Proving Temple's hypothesis for ¹Σ⁺, ³Σ⁺ and ³Π in ON¹³⁺ at R = 0.25 bohr

Two electrons move in the continuum around fixed nuclei: O and N are a distance R apart, where R = 0.25. In atomic units Ĥ = h₁ + h₂ + 1/r₁₂, with h = −∇²/2 − 8/r_O − 7/r_N. Energies omit the nuclear repulsion, 56/0.25 = 224. The point group is C∞v, of whose rotations about the z axis only multiples of 45° are used to sort the states. In each of the sectors ¹Σ⁺ (totally symmetric), ³Σ⁺ and ³Π (transforming like x), the levels are E₀ ≤ E₁ ≤ …, with each multiplet counted once. How much repulsion must a bound on E₁ keep for Temple's inequality to bound E₀?

Bounds are rounded outwards (lower ones and ρ down, upper ones up). Gaps and widths come from the printed numbers, and the gaps are rounded up.

For a normalized ψ of K symmetrized correlated Gaussians, λ = ⟨Ĥ⟩ is an upper bound and r = (Ĥ − λ)ψ is the residual. If λ < ρ ≤ E₁, then (Ĥ − E₀)(Ĥ − ρ) ≥ 0, which gives Temple's E₀ ≥ λ − ‖r‖²/(ρ − λ). Even with half its kinetic energy, h is certified to stay above −96. So with T the electrons' kinetic energy and any s > 0, Ĥ + c ≥ (T + s)/2 for c = 192 + s/2. Dividing the product by Ĥ + c discounts the residual's short wavelengths, and gives the weighted bound E₀ ≥ λ − μ(ρ + c)/(ρ − λ) for a certified μ ≥ 2⟨r|(T + s)⁻¹|r⟩. Both norms are rounded up far enough to cover the rounding of λ.

The states of h below −5.6 are counted by the eigenvalues above 1 of its Birman–Schwinger kernel. Expanding that in 1300 Sturmians, with a bound on the rest, shows that eigenvalue number 31 is at most 0.933, so there are only 30: 10×σ + 6×π + 3×δ + φ. Gaussian orbitals |i⟩ approximate those, and 3×σ + 2×π more, marked °, allow for correlation. Bounds on their residuals prove h ≥ Σ eᵢ|i⟩⟨i| − 5.6(1 − P), where P projects on all 37. These are the main ones used below, with their radius about the centre of charge, their mean inverse distance from each kind of centre (which shows where they sit) and their e:

orbital | √⟨r²⟩ | ⟨1/r_O⟩ | ⟨1/r_N⟩ | e
1σ | 0.199 | 7.27 | 6.02 | −64.175
2σ | 0.294 | 5.21 | 5.73 | −36.912
1π | 0.424 | 2.97 | 2.91 | −24.456
3σ | 0.584 | 2.48 | 2.30 | −20.708
4σ | 0.79 | 1.91 | 2.00 | −14.308
2π | 0.73 | 1.72 | 1.72 | −12.727
3π | 0.98 | 1.43 | 1.41 | −11.403
6σ | 1.2 | 1.25 | 1.19 | −10.136
7σ | 1.5 | 1.02 | 1.05 | −7.710
4π | 1.5 | 0.96 | 0.96 | −7.119
10σ | 2.0 | 0.75 | 0.73 | −5.996
11σ° | 0.64 | 5.97 | 6.98 | −0.621
7π° | 0.64 | 3.45 | 3.83 | −0.206
12σ° | 0.58 | 4.81 | 4.85 | 0.333
13σ° | 0.72 | 6.08 | 4.39 | 2.426

Without repulsion a configuration has its bare energy, the sum of its e. A state with an electron outside P is only known to lie above −64.175 − 5.6 = −69.775, a ceiling on every bound from these orbitals. Bazley's projection restores part of the repulsion: by Cauchy–Schwarz, 1/r₁₂ is at least the operator that is (Q r₁₂ Q)⁻¹ on a set Q of configurations and 0 elsewhere, so that replacement lowers every level. A bound is set either by an eigenvalue of the matrix inside Q or by something left outside. Q starts from the lowest two configurations. Each later step adds the lowest one outside if that holds the bound down, and otherwise the one that gains most at that step. The first few give a certificate: with their bare energies D on a diagonal and a rounded matrix M ≥ Q r₁₂ Q, completing squares in D + M⁻¹ − x leaves as many negative ones as there are eigenvalues below x. That is done with the exact M⁻¹ and shown rounded, without terms under 0.0005, and rounding M and x can leave it a little below the table's row for the same configurations. The conclusions use each table's last row, and not these short certificates. Each table also shows how far below λ the two bounds on E₀ fall with that ρ, rounded up.

¹Σ⁺ has 13·14/2 (σ⊗σ) + 8·9/2 (π⊗π) + 3·4/2 (δ⊗δ) + 1·2/2 (φ⊗φ) = 134 configurations. With K = 256 (29 s), λ = −123.2516402, ‖r‖² = 21.3, s = 50, c = 217 and μ = 1.44×10⁻⁵.

added to Q | its bare energy | ρ set by | ρ | ρ − λ | Temple gap | weighted gap
nothing |  | 1σ 2σ | −101.09 | 22.1616402 | 0.962 | 0.0000754
(1σ)² | −64.175 − 64.175 = −128.350 | 1σ 2σ | −101.09 | 22.1616402 | 0.962 | 0.0000754
1σ 2σ | −64.175 − 36.912 = −101.087 | Q's matrix | −97.37 | 25.8816402 | 0.823 | 0.0000666
1σ 4σ | −64.175 − 14.308 = −78.483 | Q's matrix | −97.24 | 26.0116402 | 0.819 | 0.0000663
1σ 11σ° | −64.175 − 0.621 = −64.796 | Q's matrix | −97.08 | 26.1716402 | 0.814 | 0.0000660
1σ 7σ | −64.175 − 7.710 = −71.885 | Q's matrix | −96.93 | 26.3216402 | 0.810 | 0.0000657
2σ 12σ° | −36.912 + 0.333 = −36.579 | Q's matrix | −96.89 | 26.3616402 | 0.808 | 0.0000657
all 134 |  | Q's matrix | −96.56 | 26.6916402 | 0.799 | 0.0000650

Dropping the repulsion already gives ρ > λ. For the first three, with x = −97.243:

rows of M | rows of M⁻¹, to four decimals | diagonal of D + M⁻¹ − x
0.255  −0.013  −0.003 | 3.9323  0.2016  0.0384 | −27.1747
−0.013  0.270  −0.086 | 0.2016  3.8527  0.4373 | 0.0087
−0.003  −0.086  0.759 | 0.0384  0.4373  1.3672 | 20.1272

The quadratic form is about −27.175(v₁ − 0.007v₂ − 0.001v₃)² + 20.127(v₃ + 0.022v₂)² + 0.0007v₂². Outside Q nothing is below 1σ 3σ at −84.883, so E₁ ≥ −97.243, against the table's −97.24.

³Σ⁺ has 13·12/2 (σ⊗σ) + 8·7/2 (π⊗π) + 3·2/2 (δ⊗δ) = 109 configurations. With K = 256 (36 s), λ = −98.020033, ‖r‖² = 22.1, s = 50, c = 217 and μ = 3.03×10⁻⁵.

added to Q | its bare energy | ρ set by | ρ | ρ − λ | Temple gap | weighted gap
nothing |  | 1σ 3σ | −84.883 | 13.137033 | 1.69 | 0.000305
1σ 2σ | −64.175 − 36.912 = −101.087 | 1σ 3σ | −84.883 | 13.137033 | 1.69 | 0.000305
1σ 3σ | −64.175 − 20.708 = −84.883 | Q's matrix | −83.154 | 14.866033 | 1.49 | 0.000273
1σ 6σ | −64.175 − 10.136 = −74.311 | Q's matrix | −83.097 | 14.923033 | 1.49 | 0.000272
1σ 13σ° | −64.175 + 2.426 = −61.749 | Q's matrix | −83.049 | 14.971033 | 1.48 | 0.000272
1σ 10σ | −64.175 − 5.996 = −70.171 | Q's matrix | −83.002 | 15.018033 | 1.48 | 0.000271
2σ 4σ | −36.912 − 14.308 = −51.220 | Q's matrix | −82.988 | 15.032033 | 1.48 | 0.000271
all 109 |  | Q's matrix | −82.930 | 15.090033 | 1.47 | 0.000270

Dropping the repulsion already gives ρ > λ. For the first three, with x = −83.1:

rows of M | rows of M⁻¹, to four decimals | diagonal of D + M⁻¹ − x
0.378  −0.005  −0.001 | 2.6458  0.0243  0.0056 | −15.3412
−0.005  0.579  −0.151 | 0.0243  1.7899  0.2398 | 0.0069
−0.001  −0.151  1.127 | 0.0056  0.2398  0.9195 | 9.7085

The quadratic form is about −15.341(v₁ − 0.002v₂)² + 9.708(v₃ + 0.025v₂)² + 0.0010v₂². Outside Q nothing is below 1σ 4σ at −78.483, so E₁ ≥ −83.1, against the table's −83.097.

³Π has 13·8 (σ⊗π) + 8·3 (π⊗δ) + 3·1 (δ⊗φ) = 131 configurations. With K = 256 (58 s), λ = −86.05705, ‖r‖² = 26.3, s = 50, c = 217 and μ = 9.53×10⁻⁵. This ψ also reaches ³Φ, which Bazley's bound puts above −70.302.

added to Q | its bare energy | ρ set by | ρ | ρ − λ | Temple gap | weighted gap
nothing |  | 1σ 2π | −76.91 | 9.14705 | 2.88 | 0.00146
1σ 1π | −64.175 − 24.456 = −88.631 | 1σ 2π | −76.91 | 9.14705 | 2.88 | 0.00146
1σ 2π | −64.175 − 12.727 = −76.902 | 1σ 3π | −75.58 | 10.47705 | 2.52 | 0.00129
1σ 3π | −64.175 − 11.403 = −75.578 | Q's matrix | −75.50 | 10.55705 | 2.50 | 0.00128
1σ 4π | −64.175 − 7.119 = −71.294 | Q's matrix | −75.44 | 10.61705 | 2.48 | 0.00128
1σ 7π° | −64.175 − 0.206 = −64.381 | Q's matrix | −75.36 | 10.69705 | 2.46 | 0.00127
2σ 1π | −36.912 − 24.456 = −61.368 | Q's matrix | −75.36 | 10.69705 | 2.46 | 0.00127
all 131 |  | Q's matrix | −75.33 | 10.72705 | 2.46 | 0.00126

Dropping the repulsion already gives ρ > λ. For the first three, with x = −75.494:

rows of M | rows of M⁻¹, to four decimals | diagonal of D + M⁻¹ − x
0.454  −0.007  −0.115 | 2.2733  0.0197  0.2777 | −10.8637
−0.007  0.710  0.007 | 0.0197  1.4087  −0.0081 | 0.0007
−0.115  0.007  0.941 | 0.2777  −0.0081  1.0967 | 1.0127

The quadratic form is about −10.864(v₁ − 0.002v₂ − 0.026v₃)² + 1.020(v₃ − 0.007v₂)² + 0.0007v₂². Outside Q nothing is below 1σ 4π at −71.294, so E₁ ≥ −75.494.

Below, E₀ is enclosed by λ and the smallest gap. Separate Ritz calculations bound E₁ from above. The width of E₀'s enclosure is given relative to the ionization energy (the ion's ground energy, from a separate trial function, less this level's upper bound: −64.162 + 123.251 = 59.089 for ¹Σ⁺, −64.162 + 98.020 = 33.858 for ³Σ⁺, −64.162 + 86.057 = 21.895 for ³Π).

sector | leading configurations of E₀ → E₁ (uncertified) | E₀ | width | E₁ | E₁ − E₀
¹Σ⁺ | (1σ)² (over 99%) → 1σ 2σ (over 99%) | [−123.2517052, −123.2516402] | 0.00011% | [−96.56, −96.072] | [26.691, 27.180]
³Σ⁺ | 1σ 2σ (over 99%) → 1σ 3σ (over 99%) | [−98.020303, −98.020033] | 0.00080% | [−82.93, −82.889] | [15.090, 15.132]
³Π | 1σ 1π (over 99%) → 1σ 2π (99%) | [−86.05831, −86.05705] | 0.0058% | [−75.33, −75.253] | [10.727, 10.806]

The second Ritz value of ψ's Gaussians, −82.867 in ³Σ⁺ and −74.928 in ³Π, is above E₁ and would be a false ρ. The lowest triplet is ³Σ⁺, as the same methods give ³Π ≥ −86.05831, ³Δ ≥ −74.809, ³Φ ≥ −70.302 and at least −69.775 in every other sector.